Sums of squares for a spin-½ chain with XZ, ZX, X and Z terms

Each site n ∈ ℤ has a spin ½, with Pauli matrices Xₙ, Yₙ, Zₙ, and

H = Σₙ [XₙZₙ₊₁ + ZₙXₙ₊₁ + 0.5 Xₙ − 1.5 Zₙ].

Bound the ground-state energy per site, e, by writing H as a constant plus squares.

Bounds are rounded outwards (lower ones down, upper ones up), but values after ≈ are rounded to the nearest. Gaps come from the printed numbers.

Term by term, e ≥ −4. Anticommuting terms do better: (X₁Z₂ − 1.5Z₁)² = 3.25 and (Z₁X₂ + 0.5X₁)² = 1.25, so e ≥ −√3.25 − √1.25 ≥ −2.921.

A square A†A has a nonnegative mean, and a Pauli string's lies in [−1, 1]. Write ≃ for equality once summed over translates.
A = 4X₁ − 6X₁Z₂ − 5Y₁Y₂ has A†A = 77 − 48Z₂ + 60Z₁X₂ ≃ 77 − 48Z₁ + 60Z₁X₂.
B = 10 + 3X₁ − 6Z₁ + 6X₁Z₂ has B†B = 181 + 60X₁ − 120Z₁ + 36Z₂ + 120X₁Z₂ ≃ 181 + 60X₁ − 84Z₁ + 120X₁Z₂.
The summand of H is then ≃ (1/60) A†A + (1/120) B†B − 67/24, so e ≥ −67/24 ≈ −2.7917.

A better choice:
C = 2 − 3X₁ + X₂ + 6X₁Z₂ + 3Y₁Y₂ has C†C = 59 − 12X₁ + 4X₂ − 36Z₂ − 6X₁X₂ + 24X₁Z₂ + 12Y₁Y₂ + 36Z₁X₂ ≃ 59 − 8X₁ − 36Z₁ − 6X₁X₂ + 24X₁Z₂ + 12Y₁Y₂ + 36Z₁X₂.
D = 11 + 10X₂ − 7Z₂ − X₃ − 5iX₁Y₂ − 4Y₂Y₃ has D†D = 312 + 220X₂ − 154Z₂ − 22X₃ + 70X₁X₂ + 100X₁Z₂ − 20X₂X₃ − 88Y₂Y₃ + 14Z₂X₃ ≃ 312 + 198X₁ − 154Z₁ + 50X₁X₂ + 100X₁Z₂ − 88Y₁Y₂ + 14Z₁X₂.
The summand of H is then ≃ (1/38) C†C + (3/836) D†D − 1117/418 − (9/418) X₁X₂ + (2/209) X₁Z₂ + (1/418) Z₁X₂, so e ≥ −1117/418 − 9/418 − 2/209 − 1/418 = −1131/418 ≈ −2.7057.

A better choice:
E = 10 − iY₁ + 2iY₂ + X₃ − 3iY₃ − 7Z₃ + 3X₂Z₃ + 4X₃Z₄ has E†E = 189 − 42X₂ + 62X₃ − 134Z₃ + 8Z₄ − 4Y₁Y₂ − 18X₂X₃ + 60X₂Z₃ − 12Y₂Y₃ − 12Z₂Z₃ + 80X₃Z₄ + 24Z₃Z₄ + 6Y₁Y₃ ≃ 189 + 20X₁ − 126Z₁ − 18X₁X₂ + 140X₁Z₂ − 16Y₁Y₂ + 12Z₁Z₂ + 6Y₁Y₃.
F = 11 − iY₁ + 4X₂ + iY₂ − 5Z₂ + 2iY₃ + 4Z₁X₂ + 4Z₂X₃ has F†F = 200 + 32Z₁ + 78X₂ − 118Z₂ − 40X₃ − 8X₁X₂ − 2Y₁Y₂ + 88Z₁X₂ − 8Z₁Z₂ + 8X₂X₃ + 4Y₂Y₃ + 88Z₂X₃ − 16Z₂Z₃ − 4Y₁Y₃ ≃ 200 + 38X₁ − 86Z₁ + 2Y₁Y₂ + 176Z₁X₂ − 24Z₁Z₂ − 4Y₁Y₃.
G = Y₁ + 10iX₂ − 11Y₂ + 8iZ₂ + 8iX₃ − 7Y₃ + 6iZ₃ has G†G = 435 + 176X₂ − 220Z₂ + 84X₃ − 112Z₃ − 22Y₁Y₂ + 160X₂X₃ + 120X₂Z₃ + 154Y₂Y₃ + 128Z₂X₃ + 96Z₂Z₃ − 14Y₁Y₃ ≃ 435 + 260X₁ − 332Z₁ + 160X₁X₂ + 120X₁Z₂ + 132Y₁Y₂ + 128Z₁X₂ + 96Z₁Z₂ − 14Y₁Y₃.
The summand of H is then ≃ 0.00651 E†E + 0.00517 F†F + 0.00071 G†G − 2.57324 − 0.01126 X₁ + 0.0006 Z₁ + 0.00358 X₁X₂ + 0.0034 X₁Z₂ + 0.0001 Y₁Y₂ − 0.0008 Z₁X₂ − 0.0222 Z₁Z₂ − 0.00844 Y₁Y₃, so e ≥ −2.62362, after subtracting the sizes of the leftover strings.

Matrix-product states of bond dimension χ give e ≤ −2.55682 (χ = 2) and −2.556943 (χ = 4 to 32). From its unrounded means, the best has ⟨E†E⟩ = 1.7, ⟨F†F⟩ = 1.34 and ⟨G†G⟩ = 4.04. With their weights these contribute 0.0111 + 0.0069 + 0.0029 = 0.0209 to its excess of about 0.0667 over −2.62362, and the leftover strings the rest. The best product state found has −2.460337, which puts the correlation energy at about 0.096606. Gaps to −2.556943 below are fractions of that.

A semidefinite program finds the best squares built from all strings, of limited length, in a window of sites, with leftover terms of H bounded by their size:

most factors | most sites spanned | window | strings | e ≥ | gap | time
1 | 1 | 4 | 13 | −2.656 | 103% | 0.01 s
1 | 1 | 12 | 37 | −2.638 | 84% | 0.02 s
2 | 2 | 4 | 40 | −2.5608 | 4.0% | 0.02 s
2 | 2 | 10 | 112 | −2.556990 | 0.049% | 0.3 s
2 | 3 | 6 | 100 | −2.55716 | 0.22% | 0.2 s
3 | 3 | 4 | 112 | −2.5608 | 4.0% | 0.1 s
3 | 3 | 6 | 208 | −2.55716 | 0.22% | 2 s
2 | 3 | 10 | 184 | −2.556950 | 0.0072% | 2 s

So −2.556950 ≤ e ≤ −2.556943. The lower bound comes from the row (2, 3, 10), by a separate certificate that is not printed. The row (2, 2, 10) falls from −2.556990 to −2.55782 when the squares may not use Yₙ anywhere, −2.55720 without Xₙ, −2.55717 without XₙXₙ₊₁, −2.55712 without ZₙZₙ₊₁, −2.55708 without Zₙ, −2.557012 without ZₙXₙ₊₁, −2.557012 without XₙZₙ₊₁ and −2.557011 without the identity. Other strings, which it uses no more than these, were not tested.

uncertified mean | best row's optimum | trial state
XₙZₙ₊₁ | −0.565 | −0.565
ZₙXₙ₊₁ | −0.565 | −0.565
Xₙ | −0.596 | −0.596
Zₙ | 0.752 | 0.752
XₙXₙ₊₁ | 0.250 | 0.250
YₙYₙ₊₁ | 0.189 | 0.189
ZₙZₙ₊₁ | 0.509 | 0.509
YₙYₙ₊₂ | −0.007 | −0.007